The best shape of cluster for the t–J model on the square lattice with diagonal bonds at n = 3/4

Spin-½ electrons move on an infinite two-dimensional lattice, and the operators c are projected so that no site is doubly occupied. The bond vectors, in the lattice basis, are of two types:
  α (sides): (1,0), (0,1), with t = −1, J = 1
  β (diagonals): (1,1), (1,−1), with t = −0.25, J = 0.06
Each site has eight bonds.

  H = Σ_bonds [−t T_ij + J(S_i·S_j − (1/4) n_i n_j)],

with T_ij = Σ_σ (c†_iσ c_jσ + h.c.), n_i = n_i↑ + n_i↓ and S_i the spin at i. There are n = 3/4 electrons per site, and e is the ground-state energy per site.

Which of these clusters of eight sites gives the highest lower bound on e? Sites are named by position, so 10 is the site at (1,0).
  (a) 01 03 11 12 21 23 30 34
  (b) 00 01 03 10 12 22 31 32
  (c) 02 03 11 20 21 22 32 42
  (d) 02 03 10 11 12 20 22 32
  (e) 03 11 12 14 20 21 22 31
  (f) 00 01 02 10 11 12 20 22
  (g) 00 01 02 03 10 11 12 13
  (h) 01 02 10 11 12 13 21 22
  (i) 00 01 02 10 11 12 20 21

Bounds are rounded outwards (lower ones down, upper ones up), and a tiny safety margin can shift even round values. Gaps come from the printed numbers.

Averaging a ground state over the lattice's symmetries keeps its energy and gives equivalent terms equal means. So if a cluster operator h has the same total coefficient, for each type of term, as one cell of H − μ Σ n_i, then e − 0.75μ = ⟨h⟩, which is at least the lowest level λ of h over all sectors of particle number and Sᶻ. Each bound has its own best μ, and a cluster's means refer to a mixture of the lowest states of h with the right density. A cell has two α bonds and two β bonds, so with the sites numbered as listed, equal weights are:
cluster | bonds | shape | weight of a bond (α, β) | of a site
(a) | α 13 34 35, β 14 24 45 46 57 68 | two triangles, four dangling sites | 2/3, 1/3 | 1/8
(b) | α 12 14 56 68 78, β 24 25 35 67 | two triangles, one dangling site | 2/5, 1/2 | 1/8
(c) | α 12 35 45 56 67 78, β 13 34 36 57 | three triangles, three dangling sites | 1/3, 1/2 | 1/8
(d) | α 12 15 34 36 45 57 78, β 14 25 46 47 | four triangles, one dangling site | 2/7, 1/2 | 1/8
(e) | α 23 26 37 56 67 68, β 13 14 25 27 36 58 78 | seven triangles, two dangling sites | 1/3, 2/7 | 1/8
(f) | α 12 14 23 25 36 45 47 56 68, β 15 24 26 35 57 58 | ten triangles | 2/9, 1/3 | 1/8
(g) | α 12 15 23 26 34 37 48 56 67 78, β 16 25 27 36 38 47 | twelve triangles | 1/5, 1/3 | 1/8
(h) | α 12 14 25 34 45 47 56 58 78, β 13 15 24 26 37 48 57 68 | twelve triangles | 2/9, 1/4 | 1/8
(i) | α 12 14 23 25 36 45 47 56 58 78, β 15 24 26 35 48 57 68 | 13 triangles | 1/5, 2/7 | 1/8

Upper bounds come from trial states. Uncorrelated sites, filled at random, have energy −477/1600. A Fermi sea with one fixed spin direction on each site in a quadrupled cell (a net spin of 0.12 per site, densities that differ by up to 0.38 on equivalent sites) gives e ≤ −0.8926. Separate strips holding 13/16 of the bonds, in matrix-product states of bond dimension 120, give e ≤ −1.1106. A gap is the distance from a lower bound to −1.1106, relative to the energy −477/1600 + 1.1106 ≈ 0.8125 gained over the uncorrelated sites.

Each bound is at its best μ. N lists the particle numbers in one optimal mixture, with uncertified probabilities.
cluster | equal weights | optimized weights | gap | N | seconds
(a) | −1.7708 | −1.5716 | 57% | 4 (0.099), 5 (0.243), 6 (0.212), 7 (0.445), others (0.001) | 6
(b) | −1.8404 | −1.6406 | 65% | 5 (0.241), 6 (0.512), 7 (0.245), others (0.002) | 2
(c) | −1.7691 | −1.5308 | 52% | 5 (0.11), 6 (0.78), 7 (0.11) | 6
(d) | −1.6289 | −1.5134 | 50% | 5 (0.067), 6 (0.866), 7 (0.067) | 2
(e) | −1.5219 | −1.3877 | 34% | 4 (0.02), 5 (0.24), 6 (0.46), 7 (0.28) | 2
(f) | −1.4879 | −1.3864 | 34% | 5 (0.14), 6 (0.72), 7 (0.14) | 0.9
(g) | −1.4360 | −1.3909 | 34% | 6 | 0.6
(h) | −1.4311 | −1.3316 | 27% | 4 (0.007), 6 (0.978), 7 (0.015) | 0.7
(i) | −1.3931 | −1.3366 | 28% | 5 (0.10), 6 (0.80), 7 (0.10) | 1

Cluster (h) is best after optimization, while with equal weights (i) is best. Reweighting helps (c) most, by 0.2383.

The weights of (b), at μ = 0.39, round to
  h = 0.38 T_12 + 0.34 T_14 + 0.11 T_56 + 0.6 T_68 + 0.57 T_78 + 0.19 T_24 − 0.01 T_35 + 0.32 T_67 + 0.35 S_1·S_2 + 0.36 S_1·S_4 + 0.05 S_5·S_6 + 0.63 S_6·S_8 + 0.61 S_7·S_8 + 0.02 S_2·S_4 + 0.1 S_6·S_7 − 0.15 n_1 n_2 − 0.04 n_1 n_4 − 0.11 n_5 n_6 − 0.06 n_6 n_8 − 0.14 n_7 n_8 − 0.29 n_2 n_4 + 0.53 n_2 n_5 + 0.17 n_3 n_5 − 0.44 n_6 n_7 − 0.11 n_1 − 0.19 n_2 − 0.17 n_3 + 0.24 n_4 − 0.62 n_5 + 0.36 n_6 + 0.4 n_7 − 0.3 n_8.
With 0, 1, 2, … electrons the lowest levels are about 0.00, −0.78, −1.43, −1.83, −1.935, −1.936, −1.938, −1.932, −1.890. The proved minimum gives e ≥ −1.9385 + 0.39 × 0.75 = −1.6460. A separate certificate, not shown, has less rounded coefficients, and its own minimum over all particle numbers gives −1.6406.

The weights of (i), at μ = −0.07, round to
  h = 0.24(T_12 + T_14)/2 + 0.26(T_23 + T_47)/2 + 0.71(T_25 + T_45)/2 + 0.23(T_36 + T_78)/2 + 0.56(T_56 + T_58)/2 + 0.06 T_15 + 0.09 T_24 + 0.16(T_26 + T_48)/2 + 0.12(T_35 + T_57)/2 + 0.07 T_68 + 0.23(S_1·S_2 + S_1·S_4)/2 + 0.21(S_2·S_3 + S_4·S_7)/2 + 0.86(S_2·S_5 + S_4·S_5)/2 + 0.06(S_3·S_6 + S_7·S_8)/2 + 0.64(S_5·S_6 + S_5·S_8)/2 + 0.04 S_1·S_5 + 0.06 S_2·S_4 + 0.06(S_2·S_6 + S_4·S_8)/2 − 0.06(S_3·S_5 + S_5·S_7)/2 + 0.02 S_6·S_8 + 0.05(n_1 n_2 + n_1 n_4)/2 − 0.02(n_2 n_3 + n_4 n_7)/2 − 0.2(n_2 n_5 + n_4 n_5)/2 − 0.05(n_3 n_6 + n_7 n_8)/2 − 0.28(n_5 n_6 + n_5 n_8)/2 + 0.08 n_1 n_5 + 0.01 n_2 n_4 − 0.06(n_2 n_6 + n_4 n_8)/2 − 0.06 n_6 n_8 − 0.16 n_1 − 0.06(n_2 + n_4)/2 − 0.09(n_3 + n_7)/2 + 0.18 n_5 + 0.2(n_6 + n_8)/2.
The levels are about 0.00, −0.49, −0.87, −1.04, −1.19, −1.285, −1.285, −1.284, −1.20. The proved minimum gives e ≥ −1.2854 − 0.07 × 0.75 = −1.3379. A separate certificate with less rounded coefficients gives −1.3366.

For (h), at μ = −0.05, h is the sum over rows of the coefficient times the average of the operators.
operators | equal share | mean at equal shares (uncertified) | optimized coefficient, rounded
T_ij on α bonds, total 2:
  T_12, T_78 | 2/9 | −0.10 | 0.26
  T_14, T_25, T_47, T_58 | 4/9 | −0.35 | 0.96
  T_34, T_56 | 2/9 | −0.69 | 0.34
  T_45 | 1/9 | −0.35 | 0.44
T_ij on β bonds, total 0.5:
  T_13, T_26, T_37, T_68 | 1/2 | −0.14 | 0.2
  T_15, T_24, T_48, T_57 | 1/2 | 0.07 | 0.3
S_i·S_j on α bonds, total 2:
  S_1·S_2, S_7·S_8 | 2/9 | −0.54 | 0.13
  S_1·S_4, S_2·S_5, S_4·S_7, S_5·S_8 | 4/9 | −0.12 | 0.96
  S_3·S_4, S_5·S_6 | 2/9 | −0.02 | 0.41
  S_4·S_5 | 1/9 | −0.16 | 0.5
n_i n_j on α bonds, total −0.5:
  n_1 n_2, n_7 n_8 | 2/9 | 0.79 | −0.01
  n_1 n_4, n_2 n_5, n_4 n_7, n_5 n_8 | 4/9 | 0.55 | −0.35
  n_3 n_4, n_5 n_6 | 2/9 | 0.25 | −0.09
  n_4 n_5 | 1/9 | 0.41 | −0.05
S_i·S_j on β bonds, total 0.12:
  S_1·S_3, S_2·S_6, S_3·S_7, S_6·S_8 | 1/2 | −0.05 | 0.02
  S_1·S_5, S_2·S_4, S_4·S_8, S_5·S_7 | 1/2 | 0.02 | 0.1
n_i n_j on β bonds, total −0.03:
  n_1 n_3, n_2 n_6, n_3 n_7, n_6 n_8 | 1/2 | 0.46 | −0.38
  n_1 n_5, n_2 n_4, n_4 n_8, n_5 n_7 | 1/2 | 0.58 | 0.35
n_i, total 0.05:
  n_1, n_2, n_7, n_8 | 1/2 | 0.89 | −0.03
  n_3, n_6 | 1/4 | 0.57 | 0.33
  n_4, n_5 | 1/4 | 0.65 | −0.25
The levels are about 0.00, −0.69, −1.10, −1.21, −1.290, −1.286, −1.296, −1.294, −1.21. The proved minimum gives e ≥ −1.2957 − 0.05 × 0.75 = −1.3332. A separate certificate with less rounded coefficients gives −1.3316. Equal weights let ⟨T_12⟩ exceed ⟨T_34⟩ by 0.59, and the optimum brings both to about −0.35.

The gap 0.2210 of (h) splits among the terms of H by the difference of their uncertified means:
term | coefficient per site | mean in the bound | in the best trial state | part of the gap
T_ij on α bonds | 2 | −0.350 | −0.268 | 0.164
T_ij on β bonds | 0.5 | −0.019 | 0.017 | 0.018
S_i·S_j on α bonds | 2 | −0.171 | −0.148 | 0.046
n_i n_j on α bonds | −0.5 | 0.531 | 0.543 | −0.006
S_i·S_j on β bonds | 0.12 | 0.024 | 0.015 | −0.001
n_i n_j on β bonds | −0.03 | 0.546 | 0.560 | −0.0004

Two shapes can share H, each adding its own λ. Pairing (h) with (i) gives −1.3312, and pairing it with (a), (b), (c), (d), (e), (f) or (g) gains nothing at this precision.

Result: −1.3312 ≤ e ≤ −1.1106, a gap of 27%. The lower bound comes from pairing (h) with (i), by a separate certificate that is not shown. The best mean-field energy found, −0.8926, is too high by 0.2180 to 0.4386.

With J tripled, the optimized bounds become (a) −3.0348, (b) −3.3233, (c) −3.0050, (d) −2.9934, (e) −2.8126, (f) −2.8921, (g) −2.9408, (h) −2.8126 and (i) −2.8126, so now (e), (h) and (i) tie for best.